Low levels of a linear potential with an exponential centre, bounded by tangent power laws

In the continuum in three dimensions, H = −∇² + V(r) (ħ = 1, mass ½), with V(r) = r − 10e^(−r). A level (n,ℓ) has n radial nodes and angular momentum ℓ. Bound (0,0), (0,1), (1,0), (0,2), (0,3), (2,0), (0,4), (2,1) and (1,3), with errors relative to each level's kinetic energy.

Bounds are rounded outwards (lower ones down, upper ones up). Errors and gaps come from the printed numbers.

Here V′ = 1 + 10e^(−r) is positive, and V″ = −10e^(−r). If V is a convex function of h(r), each tangent c + a h lies below V and bounds every level from below, by min–max. Concavity gives upper bounds. Any contact radius t is valid. The tables round the best t, and give the tangent's a and c, the level in the potential a h, and the bound that results. Errors are measured from the middle of the node count's intervals, in the last table.

For h = −1/r, rV″ + 2V′ = 2 − 10(r − 2)e^(−r) is positive, so V is convex in h. Then a = t² + 10t²e^(−t) and c = 2t + 10(t − 1)e^(−t). The Coulomb levels give E ≥ c − 0.25a²/N², with N = n + ℓ + 1. This is best where t³V′ = t³ + 10t³e^(−t) equals 2N².
level | N | t | a | c | level of a h | lower | error
(0,0) | 1 | 0.69 | 2.864 | −0.175 | −2.051 | −2.23 | 50%
(0,1) | 2 | 1.29 | 6.2449 | 3.378 | −2.437 | 0.94 | 22%
(1,0) | 2 | 1.29 | 6.2449 | 3.378 | −2.437 | 0.94 | 70%
(0,2) | 3 | 1.95 | 9.212 | 5.252 | −2.357 | 2.89 | 13%
(0,3) | 4 | 2.7 | 12.19 | 6.542 | −2.322 | 4.22 | 9.9%
(2,0) | 3 | 1.95 | 9.212 | 5.252 | −2.357 | 2.89 | 70%
(0,4) | 5 | 3.3 | 14.907 | 7.448 | −2.222 | 5.22 | 9.2%
(2,1) | 4 | 2.7 | 12.19 | 6.542 | −2.322 | 4.22 | 49%
(1,3) | 5 | 3.3 | 14.907 | 7.448 | −2.222 | 5.22 | 25%

For h = r², rV″ − V′ = −1 − 10(1 + r)e^(−r) is negative, so V is concave in h. Then a = 0.5/t + 5e^(−t)/t and c = 0.5t − 5(2 + t)e^(−t). The oscillator gives E ≤ c + M√a, with M = 4n + 2ℓ + 3. This is best where t³V′ = t³ + 10t³e^(−t) equals 0.5M².
level | M | t | a | c | level of a h | upper | error
(0,0) | 3 | 0.98 | 2.425 | −5.102 | 4.672 | −0.43 | 35%
(0,1) | 5 | 1.61 | 0.9313 | −2.803 | 4.825 | 2.03 | 25%
(1,0) | 7 | 2.3 | 0.43535 | −1.006 | 4.619 | 3.62 | 50%
(0,2) | 7 | 2.3 | 0.43535 | −1.006 | 4.619 | 3.62 | 18%
(0,3) | 9 | 3 | 0.24965 | 0.255 | 4.497 | 4.76 | 14%
(2,0) | 11 | 3.6 | 0.17684 | 1.035 | 4.626 | 5.67 | 49%
(0,4) | 11 | 3.6 | 0.17684 | 1.035 | 4.626 | 5.67 | 9.9%
(2,1) | 13 | 4.2 | 0.1369 | 1.635 | 4.810 | 6.45 | 41%
(1,3) | 13 | 4.2 | 0.1369 | 1.635 | 4.810 | 6.45 | 23%

For h = −1/√r, rV″ + 3V′/2 = 1.5 − 5(2r − 3)e^(−r) is positive, so V is convex in h. Then a = 2t^(3/2) (1 + 10e^(−t)) and c = 3t + (20t − 10)e^(−t). By scaling, E ≥ c + ε a^(4/3), where ε is a node-count bound for −∇² − 1/√r.
level | ε | t | a | c | level of a h | lower | error
(0,0) | −0.43805 | 0.76 | 7.522 | 4.712 | −6.456 | −1.75 | 27%
(0,1) | −0.28662 | 1.36 | 11.313 | 8.495 | −7.279 | 1.21 | 10%
(1,0) | −0.26321 | 1.55 | 12.051 | 9.107 | −7.272 | 1.83 | 30%
(0,2) | −0.22151 | 2 | 13.313 | 10.060 | −6.989 | 3.07 | 5.1%
(0,3) | −0.18401 | 2.7 | 14.83632 | 11.0570 | −6.7083 | 4.348 | 4.3%
(2,0) | −0.19756 | 2.4 | 14.182 | 10.647 | −6.782 | 3.86 | 28%
(0,4) | −0.15918 | 3.4 | 16.723 | 12.136 | −6.807 | 5.32 | 5.0%
(2,1) | −0.16942 | 3.1 | 15.834 | 11.643 | −6.736 | 4.90 | 22%
(1,3) | −0.15424 | 3.5 | 17.05 | 12.312 | −6.769 | 5.54 | 13%

For h = r, V″ = −10e^(−r) is negative, so V is concave in h. Then a = 1 + 10e^(−t) and c = −10(1 + t)e^(−t). By scaling, E ≤ c + ε a^(2/3), where ε is a node-count bound for −∇² + r.
level | ε | t | a | c | level of a h | upper | error
(0,0) | 2.3382 | 0.91 | 5.025 | −7.688 | 6.860 | −0.82 | 17%
(0,1) | 3.3613 | 1.52 | 3.1871 | −5.512 | 7.280 | 1.77 | 14%
(1,0) | 4.088 | 2.1 | 2.22456 | −3.7961 | 6.9664 | 3.18 | 30%
(0,2) | 4.2482 | 2.2 | 2.108 | −3.546 | 6.984 | 3.44 | 11%
(0,3) | 5.051 | 2.9 | 1.5502 | −2.146 | 6.766 | 4.62 | 7.5%
(2,0) | 5.5206 | 3.3 | 1.369 | −1.586 | 6.806 | 5.22 | 30%
(0,4) | 5.7945 | 3.6 | 1.27324 | −1.2569 | 6.8070 | 5.56 | 5.2%
(2,1) | 6.2077 | 3.9 | 1.2024 | −0.992 | 7.019 | 6.03 | 24%
(1,3) | 6.3322 | 4 | 1.1832 | −0.916 | 7.084 | 6.17 | 12%

A validated node count gives the true levels. They are shown with the gap between the best bounds above, the uncertified kinetic energy and mean radius, and the local power 1 + rV″/V′ there:
level | E between | envelope gap | ⟨T⟩ | ⟨r⟩ | power
(0,0) | −1.171 and −1.170 | 44% | 2.12 | 0.950 | 0.25
(0,1) | 1.448 and 1.449 | 24% | 2.34 | 1.56 | −0.06
(1,0) | 2.503 and 2.504 | 61% | 2.23 | 2.11 | −0.16
(0,2) | 3.189 and 3.190 | 16% | 2.33 | 2.22 | −0.16
(0,3) | 4.4478 and 4.4479 | 12% | 2.31 | 2.88 | −0.04
(2,0) | 4.518 and 4.519 | 58% | 2.33 | 3.23 | 0.08
(0,4) | 5.4374 and 5.4375 | 10% | 2.36 | 3.50 | 0.19
(2,1) | 5.4449 and 5.4450 | 46% | 2.48 | 3.76 | 0.29
(1,3) | 5.860 and 5.861 | 25% | 2.52 | 3.88 | 0.34

Of the eight steps between these levels in order of energy, the envelopes prove (0,0) < (0,1), (0,1) < (1,0), (0,2) < (0,3) and (2,0) < (0,4). Convexity in −1/r itself (Baumgartner–Grosse–Martin) puts (1,0) above (0,1) and (1,3) above (0,4), in fact by 1.1 and 0.42. Concavity in r² puts (1,0) below (0,2) and (2,1) below (1,3), in fact by 0.69 and 0.42.